Ground-state bootstrap of a Kerr oscillator with two-photon driving

A bosonic mode a has, with no cut-off on the number of quanta,
  H = 0.25a†³a³ − a†²a² − 2a†a − 3(a†² + a²).
Bound its lowest eigenvalue E₀ on both sides.

Bounds, including derived ones, are rounded outwards (lower ones down, upper ones up). Widths and growth factors come from the printed numbers, and keep two significant digits.

Means are taken in a ground state, averaged over a → −a and complex conjugation, so they are real. The equation of motion is
  [a, H] = 0.75a†²a³ − 2a†a² − 6a† − 2a
For y(m, n) = ⟨a†ᵐaⁿ⟩, stationarity is the recursion
  0.75(m − n) y(m + 2, n + 2) + 0.25(m − n)(3m + 3n − 11) y(m + 1, n + 1) + 6n y(m + 1, n − 1) + 0.25(m − n)(m² + mn + n² − 7m − 7n − 2) y(m, n) − 6m y(m − 1, n + 1) + 3n(n − 1) y(m, n − 2) − 3m(m − 1) y(m − 2, n) = 0
Some of its first cases, as ⟨[O, H]⟩ = 0, are
  O = a²: 1.5⟨a†²a⁴⟩ − 2.5⟨a†a³⟩ − 6⟨a²⟩ − 12⟨a†a⟩ − 6 = 0
  O = a†a³: 1.5⟨a†³a⁵⟩ + 0.5⟨a†²a⁴⟩ + 6⟨a⁴⟩ − 8.5⟨a†a³⟩ − 18⟨a†²a²⟩ − 18⟨a†a⟩ = 0
  O = a⁴: 3⟨a†²a⁶⟩ + ⟨a†a⁵⟩ − 14⟨a⁴⟩ − 24⟨a†a³⟩ − 36⟨a²⟩ = 0
  O = a†a⁵: 3⟨a†³a⁷⟩ + 7⟨a†²a⁶⟩ + 6⟨a⁶⟩ − 13⟨a†a⁵⟩ − 30⟨a†²a⁴⟩ − 60⟨a†a³⟩ = 0
No operator lowers the ground energy, so ⟨O†[H, O]⟩ ≥ 0:
  O = a: −0.75⟨a†³a³⟩ + 2⟨a†²a²⟩ + 6⟨a²⟩ + 2⟨a†a⟩ ≥ 0
  O = a†: 0.75⟨a†³a³⟩ + 0.25⟨a†²a²⟩ − 6⟨a²⟩ − 6⟨a†a⟩ − 2 ≥ 0
  O = a†a: 12⟨a²⟩ ≥ 0
  O = a²: −1.5⟨a†⁴a⁴⟩ + 2.5⟨a†³a³⟩ + 12⟨a†a³⟩ + 6⟨a†²a²⟩ + 6⟨a²⟩ ≥ 0
  O = a†²: 1.5⟨a†⁴a⁴⟩ + 9.5⟨a†³a³⟩ − 12⟨a†a³⟩ − 3⟨a†²a²⟩ − 30⟨a²⟩ − 39⟨a†a⟩ − 12 ≥ 0

For a short certificate, H equals −38.3 + Σ v†Gv, where the positive pivots of G's Gaussian elimination show that it is a sum of squares:
  v = (a², a†a, 1), G = [0.2523, 0.305, −2.938; 0.305, 0.372, −3.5699; −2.938, −3.5699, 34.42], pivots ≈ 0.25, 0.0033, 0.11
    v†Gv = 0.305(a†³a + a†a³) + 0.6243a†²a² − 2.938(a†² + a²) − 6.7678a†a + 34.42
  v = (a†a², a†²a, a, a†), G = [0.2021, 0, −0.632, −0.428; 0, 0.0479, 0.123, −0.377; −0.632, 0.123, 2.3, 0.366; −0.428, −0.377, 0.366, 3.88], pivots ≈ 0.20, 0.048, 0.0078, 0.0040
    v†Gv = 0.25a†³a³ − 0.305(a†³a + a†a³) − 1.6243a†²a² − 0.062(a†² + a²) + 4.7678a†a + 3.88
So E₀ ≥ −38.3.

By themselves, squares O†O with O above degree 3 add nothing, since their leading terms can't cancel. They count in the rows that impose both ⟨O†O⟩ ≥ 0 and ⟨O†[H, O]⟩ ≥ 0. The table has the least and greatest ⟨H⟩ that the constraints allow, for all O up to a degree, from exactly checked semidefinite duals. The width between them is relative to 3.76, the best upper bound's gain over the best coherent state, whose energy is about −33.802.

constraints | free moments | lower | upper | width | seconds
squares only | 9 | −37.72 | none | — | 0.01
both, degree 3 | 11 | −37.72 | −23.60 | 3.8 | 0.04
both, degree 4 | 14 | −37.577 | −36.45 | 0.30 | 0.05
both, degree 5 | 17 | −37.5605 | −37.547 | 0.0036 | 0.09
both, degree 6 | 20 | −37.55924 | −37.5581 | 3.0×10⁻⁴ | 0.1
both, degree 7 | 23 | −37.55911811 | −37.55874 | 1.0×10⁻⁴ | 0.3
both, degree 8 | 26 | −37.55911811 | −37.55911810 | 2.7×10⁻⁹ | 0.7

A trial state with 70 oscillator states gives E₀ ≤ −37.55911810. With constraints left out at degree 5, each bound's distance from the opposite end of the best interval, [−37.55911811, −37.55911810], grows by the factor in brackets:

restriction | lower | upper
O above degree 3 only annihilates | −37.612 (×38) | −29.97 (×630)
O above degree 3 has at most one creation operator | −37.582 (×17) | −36.72 (×69)
⟨O†[H, O]⟩ ≥ 0 only to degree 4, stationarity kept | −37.5617 (×1.9) | −37.44 (×9.8)
⟨O†O⟩ only to degree 4 | −37.5681 (×6.5) | −37.526 (×2.7)

With ⟨H⟩ at most the trial state's energy, the constraints bound other means, beside uncertified values.

mean of | certified at degree 5 | an optimum with squares only
a†a | [5.5288, 5.5312] | 5.54
a†²a² | [27.465, 27.490] | 27.54
a†² + a² | [9.8244, 9.8285] | 9.81

The best coherent state, rounded to a = 2.2, gives E₀ ≤ −33.800. On the Fock states |1⟩, |3⟩, |5⟩, |7⟩, |9⟩,
  H = [−2, −3√6, 0, 0, 0; −3√6, −10.5, −6√5, 0, 0; 0, −6√5, −15, −3√42, 0; 0, 0, −3√42, −3.5, −18√2; 0, 0, 0, −18√2, 36],
and the vector (0.11, 0.53, 1, 0.78, 0.27) gives E₀ ≤ −37.28. The ratio ⟨a†²a²⟩/⟨a†a⟩² is in [0.8977, 0.8994], so the number distribution is narrower than Poisson's.